Ground-state energy of soft matter in 3 dimensions with the dome-shaped repulsion max(0, 1 − (r/2)²)²

Identical classical particles lie in 3 dimensions at mean density 1, with the pair energy v(r) = max(0, 1 − (r/2)²)². They may coincide. Bound e₀, the infimum of the energy per particle e over all periodic configurations, with any cell and any number of particles in it.

Bounds are rounded outwards (lower ones down, upper ones up) after allowing for numerical error, which can move even a round value. Unless stated otherwise, gaps come from the printed bounds, and shares of the gap are rounded so that they add up.

Poisson summation gives, for any smooth and rapidly falling radial h,
e = [ĥ(0) − h(0)]/2 + ½ Σ n (v − h)(r) + ½ Σ m ĥ(k),
where n is the mean number of partners at distance r, m ≥ 0 is the Bragg intensity at |k| > 0 (1 for each reciprocal vector of a lattice), and transforms use exp(−2πik·x). The first term is Cohn and Kumar's bound if h ≤ v and ĥ ≥ 0. Numerically v̂(0) = 7.660, and v̂ dips to −0.16 at k = 0.65, so h = v isn't allowed. The bcc crystal has its first Bragg shell at 1.122, and putting that at the dip would take (1.122/0.65)³ = 5.1 particles per site.

The best trial crystal from a wider scan, and four of its rivals, with each pair on a site costing v(0) = 1. Both v and e use the unrounded r, and e covers all shells, with the tail bounded.
crystal | per site | first three r (n) on other sites | v(r) | e, at most
fcc | 5 | 1.919 (60), 2.714 (30), 3.324 (120) | 0.00624, 0, 0 | 2.188
ideal hcp | 5 | 1.919 (60), 2.714 (30), 3.134 (10) | 0.00624, 0, 0 | 2.188
bcc | 5 | 1.866 (40), 2.154 (30), 3.047 (60) | 0.0168, 0, 0 | 2.337
A15 | 4 | 1.587 (6), 1.775 (24), 1.944 (24) | 0.137, 0.0452, 0.00303 | 2.490
fcc | 6 | 2.04 (72), 2.884 (36), 3.533 (144) | 0, 0, 0 | 2.501

A certificate of degree 3. With x = 0.3πr² and y = πk²/0.3, the transform takes x, x², x³ times e⁻ˣ to 1.5 − y, 3.75 − 5y + y², 13.125 − 26.25y + 10.5y² − y³ times 0.3^(−3/2) e⁻ʸ. So
h = (0.999 + 0.106x + 0.034x² − 0.0378x³) e⁻ˣ has
ĥ = 0.3^(−3/2) (0.789375 + 0.71625y − 0.3629y² + 0.0378y³) e⁻ʸ.
Interval arithmetic proves h ≤ v and ĥ ≥ 0. It's nearly tight at r = 0 (v = 1.000, h = 0.9990), r = 1.93 (v = 0.004730, h = 0.004621) and k = 0.71 (ĥ = 0.00056). With ĥ(0) = 4.8040 it gives e₀ ≥ 1.90.

Higher degrees, verified in the same way, with the best of five widths. Gaps are relative to the correlation energy, 1.642, by which the upper bound undercuts the 3.83 of uncorrelated particles. The shells (uncertified) are the first with a weight over 0.001 in the relaxed optimum, the cheapest n, m ≥ 0 that obey Poisson's formula to that degree. No configuration need have them.
degree | x/πr² | r (n) | k (m) | lower bound | gap | seconds (for that width)
3 | 0.3 | 0 (3.53), 1.933 (69.6) | 0.712 (16.5) | 1.912 | 17% | 0.07
7 | 0.3 | 0 (3.84), 1.936 (65.8), 3.27 (173) | 0.677 (13.6), 1.164 (46.5) | 2.049 | 8.5% | 0.1
15 | 0.25 | 0 (3.87), 1.936 (65.3), 3.177 (124) | 0.674 (13.4), 1.106 (25.7) | 2.065 | 7.5% | 0.1
27 | 0.5 | 0 (3.87), 1.936 (65.3), 3.172 (121) | 0.674 (13.4), 1.104 (24.9) | 2.065 | 7.5% | 0.3
41 | 0.8 | 0 (3.87), 1.936 (65.3), 3.172 (121) | 0.674 (13.4), 1.103 (24.9) | 2.065 | 7.5% | 0.5
So 2.065 ≤ e₀ ≤ 2.188.

The gap, from unrounded values, shell by shell in the best trial state:
shell | n or m | share of gap
r = 0 | 4 | under 0.1%
r = 1.919 | 60 | 4.2%
r = 2.714 | 30 | 34.7%
k = 0.638 | 8 | 26.1%
k = 0.737 | 6 | 27.0%
k = 1.042 | 12 | 3.9%
Farther shells supply 4.1%.

The last h also proves e₀ ≥ 2.565ρ − 0.5 at every density ρ. If no two particles are closer than r₀, h ≤ v is only needed beyond it, and degree 41 gives e ≥ 2.074 for r₀ = 0.1, e ≥ 2.158 for r₀ = 0.2 and e ≥ 2.311 for r₀ = 0.3. So no configuration that keeps all particles 0.3 apart can reach e₀.